Bounds on the magnetization curve of the spin-1/2 Heisenberg antiferromagnet on a bond-depleted triangular lattice, J = (1/2, 3/4, 1)

Spins 1/2 sit on an infinite triangular lattice with 4/9 of its bonds removed. Its 2D cell has three sites (A1, A2, B), and A2(−1,1) is A2 shifted by (−1,1) cells. Each cell's five bonds form three symmetry classes:
class 1, J₁ = 1/2: A1–A2, A1–A2(−1,1) (making chains)
class 2, J₂ = 3/4: A1–B(0,1), A2–B (making three-site paths)
class 3, J₃ = 1: A1–A2(−1,0) (making dimers)
H = Σ J Sᵢ·Sⱼ − h Σ Sᶻᵢ counts each bond once, with ħ = 1. Bound the ground-state energy per site e at every h ≥ 0, and the field h* at which all spins become polarized.

Decimal bounds and ranges are rounded outwards (lower ends down, upper ends up), the cone's coefficient of sin²θ up and its highest h down. Gaps come from the rounded bounds.

Let c₁, c₂, c₃ be the mean of ⟨S·S⟩ over each class, and m that of ⟨Sᶻ⟩, which by site letter is m = (2/3)m(A) + (1/3)m(B). Then e = (1/3)c₁ + (1/2)c₂ + (1/3)c₃ − hm. A piece with total spin T has Tᶻ ≤ T, so any rising line under its levels, plotted against T, is an operator inequality in Tᶻ. Averaged over the piece's symmetry copies, it holds for these means in any state. S₁, S₂, … are a piece's spins as listed, and a sum of spins shares its letter with its quantum number.

The bond A1–A2 has levels −3/4, 1/4 at T = 0, 1, so c₁ ≥ max[−3/4, 2m(A) − 3/4].
The bond A1–B(0,1) likewise gives c₂ ≥ max[−3/4, m(A) + m(B) − 3/4].
The bond A1–A2(−1,0) likewise gives c₃ ≥ max[−3/4, 2m(A) − 3/4].
(a) On the three-arm star {A1, A2, A2(−1,0), B(0,1)}, K = S₂+S₃+S₄ and T = S₁+K give S₁·K = (1/2)T(T+1) − (1/2)K(K+1) − 3/8. Its lowest level for each T is −3/4, −5/4, 3/4 at T = 0, 1, 2, and Tᶻ averages to 3m(A) + m(B). So
  c₁ + c₂ + c₃ ≥ max[−5/4, 6m(A) + 2m(B) − 13/4].
(b) The three-arm star {A1, A2, A2(−1,0), A2(−1,1)} has the levels of (a), and Tᶻ averages to 4m(A). So
  2c₁ + c₃ ≥ max[−5/4, 8m(A) − 13/4].
(c) On the two-arm star {B, A2, A1(0,−1)}, K = S₂+S₃ and T = S₁+K give S₁·K = (1/2)T(T+1) − (1/2)K(K+1) − 3/8. Its lowest level for each T is −1, 1/2 at T = 1/2, 3/2, and Tᶻ averages to 2m(A) + m(B). So
  2c₂ ≥ max[−1, 3m(A) + (3/2)m(B) − 7/4].

Minimizing e under these, with c₁ ≤ 1/4, c₂ ≤ 1/4, c₃ ≤ 1/4, |m(A)| ≤ 1/2 and |m(B)| ≤ 1/2, gives a broken line:
h | optimal c₁, c₂, c₃ | optimal m(A), m(B) | e ≥
0 to 2/3 | −3/8, −1/2, −3/8 | 3/16, 1/16 | −1/2 − (7/48)h
2/3 to 3/2 | −5/12, −5/12, −5/12 | 1/6, 1/6 | −35/72 − (1/6)h
3/2 to 11/4 | −5/12, −1/12, −5/12 | 1/6, 1/2 | −23/72 − (5/18)h
above 11/4 | 1/4, 1/4, 1/4 | 1/2, 1/2 | 7/24 − (1/2)h
As e is concave in h, and its slope is at least −1/2, only the corners need proof, each by a positive combination of the inequalities:
  h = 0: e = (1/3)(c₁ + c₂ + c₃) + (1/6)c₂ ≥ −5/12 − 1/12 = −1/2
  h = 2/3: e = (1/18)(c₁ − 2m(A)) + (2/9)(c₂ − m(A) − m(B)) + (1/18)(c₃ − 2m(A)) + (5/18)(c₁ + c₂ + c₃) ≥ −1/24 − 1/6 − 1/24 − 25/72 = −43/72
  h = 3/2: e = (1/18)(c₁ − 2m(A)) + (1/2)(c₂ − m(A) − m(B)) + (7/36)(c₃ − 2m(A)) + (5/36)(2c₁ + c₃) ≥ −1/24 − 3/8 − 7/48 − 25/144 = −53/72
  h = 11/4: e = (5/12)(−m(B)) + (1/3)(c₁ − 2m(A)) + (1/2)(c₂ − m(A) − m(B)) + (1/3)(c₃ − 2m(A)) ≥ −5/24 − 1/4 − 3/8 − 1/4 = −13/12

Trial states give upper bounds. In the cone state the spins have azimuth 0° at A1, 130° at A2, 280° at B, advancing by 290° and 290° per cell along the axes, and one polar angle θ. So e ≤ −0.2401 sin²θ + (7/24) cos²θ − (1/2)h cos θ, which is least at cos θ ≈ 0.4701 h, up to 1.
State 1 has each class-3 bond at its lowest level with T = Tᶻ = 0, and the other spins up: c₁ = 0, c₂ = 0, c₃ = −3/4 and m = 1/6, so e ≤ −1/4 − (1/6)h.
State 2 has all spins up: c₁ = 1/4, c₂ = 1/4, c₃ = 1/4 and m = 1/2, so e ≤ 7/24 − (1/2)h.

The pieces are added one at a time below. Gaps are relative to 0.250, the size of the trial energy at h = 0. The last column is what the inequalities allow once e is at most the trial energy, before that is rounded.
h | e ≥ from bonds | with (a) | with (b) | with (c) | e ≤ | gap | m over its saturated value
0 | −0.875 | −0.542 | −0.542 | −0.500 | −0.250 (state 1) | 100% | ≤ 0.61
0.5 | −0.875 | −0.584 | −0.584 | −0.573 | −0.333 (state 1) | 96% | ≤ 0.67
1 | −0.875 | −0.675 | −0.653 | −0.653 | −0.416 (state 1) | 95% | ≤ 0.77
1.5 | −0.875 | −0.792 | −0.737 | −0.737 | −0.504 (cone) | 93% | ≤ 0.93
2 | −0.959 | −0.909 | −0.875 | −0.875 | −0.710 (cone) | 66% | 0.21 to 1.00
2.5 | −1.042 | −1.025 | −1.014 | −1.014 | −0.958 (state 2) | 22% | 0.44 to 1.00

Above h = 11/4 the lower bound equals the polarized state's energy, so h* ≤ 11/4. The cone is lower than that state up to h = 2.127. Small tilts εu, with u = −1, 1, 0 on A1, A2, B, do better. As Σ(uᵢ − uⱼ)² is 8, 2 and 4 by class, they change a cell's energy by ε²/2 times hΣSᵢuᵢ² − ΣJSᵢSⱼ(uᵢ − uⱼ)² = h − 19/8, which is negative for h < 19/8. So 2.375 ≤ h* ≤ 2.750.